A quantum dot of 19 unit cubes in three layers

Layer 1:
· A · ·
B C D E
F G · ·

Layer 2:
· H I J
K L M N
O P Q R

Layer 3:
· · · ·
S · · ·
· · · ·

Layers are stacked along z, with x to the right and y up the page. Bound the lowest eigenvalue λ of the continuum −∇² in the union of A to S, with ψ = 0 on its surface. How is the kinetic energy shared between the directions?

Bounds, including the ranges in percent, are rounded outwards (lower ones down, upper ones up). Gaps and those ranges come from the printed bounds.

Enlarging the dot lowers λ, so the enclosing 4×3×3 box gives λ ≥ π²(1/16 + 1/9 + 1/9) ≥ 2.810. The ball of the same volume 19, with a radius just under 1.6554, lies lower too (Faber–Krahn), so λ ≥ π²/1.6554² ≥ 3.601. Along a wall-to-wall chord of length ℓ, the kinetic energy is at least π²/ℓ² per unit probability. Summed over the axis-parallel chords through a point, 1/ℓ² is 1/16 + 1/9 + 1/4 = 61/144 in B, C, K, L, M, N and P; 1/9 + 1/9 + 1/4 = 17/36 in H; 1/16 + 1/4 + 1/4 = 9/16 in O; 1/9 + 1/4 + 1/4 = 11/18 in G; 1/4 + 1/4 + 1/4 = 3/4 in F; 1/16 + 1/9 + 1 = 169/144 in Q and R; and no less in A, D, E, I, J and S. So λ ≥ 61π²/144 ≥ 4.180.

A plane section, which costs at least its own lowest level (certified separately), can replace two of the chords. Each cube then pays for its section and for the chord normal to it.

normal | sections and their lower bounds | a cheapest cube | λ ≥
x | ACGHLP 3.56; BFKOS 4.69; DIMQ, EJNR 8.10 | C: 3.56 + π²/16 | 4.17
y | BCDEKLMNS 3.04; FGOPQR 4.69; AHIJ 9.35 | C: 3.04 + π²/9 | 4.13
z | HIJKLMNOPQR 1.94; ABCDEFG 4.30; S 19.73 | K: 1.94 + π²/9 | 3.03

The inscribed 2×2×2 box BCFGKLOP gives λ ≤ 3π²/4 ≤ 7.403. A better trial state mixes the normalized ground states of four boxes, each extended by zero: u₁ on BCFGKLOP (2×2×2, level 7.403), u₂ on HIJLMNPQR (3×3×1, level 12.07), u₃ on BCDEKLMN (4×1×2, level 12.96) and u₄ on ACGHLP (1×3×2, level 13.44). Where they overlap, (∫uᵢuⱼ, ∫∇uᵢ·∇uⱼ) is (0.0907, 0.00696) for u₁u₂; (0.360, 2.00) for u₁u₃; (0.486, 2.94) for u₁u₄; (0.383, 1.61) for u₂u₃; (0.214, 1.01) for u₂u₄; (0.415, 1.74) for u₃u₄. These are rounded to the safe side, and ψ = 10u₁ + 2u₂ + 2u₃ + u₄ has ∫ψ² ≥ 142.328 and ∫|∇ψ|² ≤ 1016.8184, so λ ≤ 7.145.

Hersch's method gives each shared face its own number p, and adds p∫ψ² over that face to the energy on one side and −p∫ψ² on the other, which changes nothing in total. Each cube then separates into intervals with these Robin coefficients at their ends (∞ at walls), and λ is at least the lowest cube's level. The table gives each interval's two coefficients and its ground state, with rounded constants and coordinates measured within the cube, and adds up the exact levels, each rounded down.

cube | x ends: ground state | y | z | level ≥
A | (∞, ∞): sin(πx) | (−2.2, ∞): sinh(2.14(1−y)) | (∞, −0.7): sin(0.921z) | 9.86 − 4.58 + 0.84 = 6.12
B | (∞, −0.7): sin(0.921x) | (0.2, ∞): sin(1.69(1−y)) | (∞, −0.1): sin(1.50z) | 0.84 + 2.85 + 2.26 = 5.95
C | (0.7, 1.7): cos(1.37x − 0.47) | (0.6, 2.2): sin(1.41(1−y) + 0.57) | (∞, −0.2): sin(1.43z) | 1.86 + 1.97 + 2.05 = 5.88
D | (−1.7, 1.3): cosh(1.72(1−x) + 0.99) | (∞, ∞): sin(πy) | (∞, −1.3): sinh(0.978z) | −2.95 + 9.86 − 0.96 = 5.95
E | (−1.3, ∞): sinh(0.978(1−x)) | (∞, ∞): sin(πy) | (∞, −1.8): sinh(1.68z) | −0.96 + 9.86 − 2.82 = 6.08
F | (∞, −0.4): sin(1.26x) | (∞, −0.2): sin(1.43y) | (∞, 0): sin(πz/2) | 1.59 + 2.05 + 2.46 = 6.10
G | (0.4, ∞): sin(1.79(1−x)) | (∞, −0.6): sin(1.05y) | (∞, −0.4): sin(1.26z) | 3.20 + 1.10 + 1.59 = 5.89
H | (∞, 1.5): sin(2.17x) | (−1.7, ∞): sinh(1.55(1−y)) | (0.7, ∞): sin(1.92(1−z)) | 4.72 − 2.42 + 3.68 = 5.98
I | (−1.5, 1.3): cosh(1.51(1−x) + 1.3) | (−1.5, ∞): sinh(1.29(1−y)) | (∞, ∞): sin(πz) | −2.29 − 1.66 + 9.86 = 5.91
J | (−1.3, ∞): sinh(0.978(1−x)) | (−1.8, ∞): sinh(1.68(1−y)) | (∞, ∞): sin(πz) | −0.96 − 2.82 + 9.86 = 6.08
K | (∞, −0.6): sin(1.05x) | (0.4, ∞): sin(1.79(1−y)) | (0.1, 3.7): sin(1.31(1−z) + 0.34) | 1.10 + 3.20 + 1.70 = 6.00
L | (0.6, 1): cos(1.18x − 0.47) | (0.5, 1.7): cos(1.29y − 0.37) | (0.2, ∞): sin(1.69(1−z)) | 1.38 + 1.66 + 2.85 = 5.89
M | (−1, 1.5): sinh(0.929(1−x) + 0.72) | (1.4, 1.5): cos(1.52y − 0.74) | (1.3, ∞): sin(2.12(1−z)) | −0.87 + 2.31 + 4.49 = 5.93
N | (−1.5, ∞): sinh(1.29(1−x)) | (1.8, 1.8): cos(1.65y − 0.83) | (1.8, ∞): sin(2.25(1−z)) | −1.66 + 2.73 + 5.04 = 6.11
O | (∞, −0.3): sin(1.35x) | (∞, −0.4): sin(1.26y) | (0, ∞): cos(πz/2) | 1.82 + 1.59 + 2.46 = 5.87
P | (0.3, 1.6): cos(1.18x − 0.25) | (∞, −0.5): sin(1.17y) | (0.4, ∞): sin(1.79(1−z)) | 1.39 + 1.35 + 3.20 = 5.94
Q | (−1.6, 1.3): cosh(1.61(1−x) + 1.1) | (∞, −1.4): sinh(1.14y) | (∞, ∞): sin(πz) | −2.61 − 1.31 + 9.86 = 5.94
R | (−1.3, ∞): sinh(0.978(1−x)) | (∞, −1.8): sinh(1.68y) | (∞, ∞): sin(πz) | −0.96 − 2.82 + 9.86 = 6.08
S | (∞, ∞): sin(πx) | (∞, ∞): sin(πy) | (−3.7, ∞): sinh(3.70(1−z)) | 9.86 + 9.86 − 13.66 = 6.06

Hence λ ≥ 5.87, set by O, which beats the planes' 4.17. Subdividing tightens this. Each row below uses the optimal p on its grid for the lower bound, and Rayleigh–Ritz with piecewise triquadratic functions for the upper one. Graded parts grow as 1:3:5 from both ends.

parts per side | numbers p | functions | lower | upper | gap/upper | time
1 | 30 | 63 | 5.94 | 6.54 | 9.2% | 10 ms
2 equal | 348 | 823 | 6.07 | 6.45 | 5.9% | 70 ms
4 equal | 3216 | 8079 | 6.22 | 6.41 | 3.0% | 1.0 s
4 graded | 3216 | 8079 | 6.27 | 6.40 | 2.0% | 1.1 s
6 graded | 11340 | 29063 | 6.324 | 6.385 | 0.96% | 13 s

Let T be the ground state's kinetic energy along one axis. Multiplying that term by t is the same as dividing lengths along the axis by √t, and the new level is at most 6.385 + (t − 1)T.

axis | t | lower | upper | hence
x | 0.64 | 5.630 | 5.725 | T ≤ 2.10
x | 1.44 | 6.93 | 7.08 | T ≥ 1.23
y | 0.64 | 5.50 | 5.61 | T ≤ 2.46
y | 1.44 | 7.11 | 7.26 | T ≥ 1.64
z | 0.64 | 5.26 | 5.39 | T ≤ 3.13
z | 1.44 | 7.39 | 7.52 | T ≥ 2.28

With 6.324 ≤ λ ≤ 6.385, T is 19% to 34% of λ along x (the best trial state has 26.6%), 25% to 39% of λ along y (the best trial state has 32.1%) and 35% to 50% of λ along z (the best trial state has 41.3%).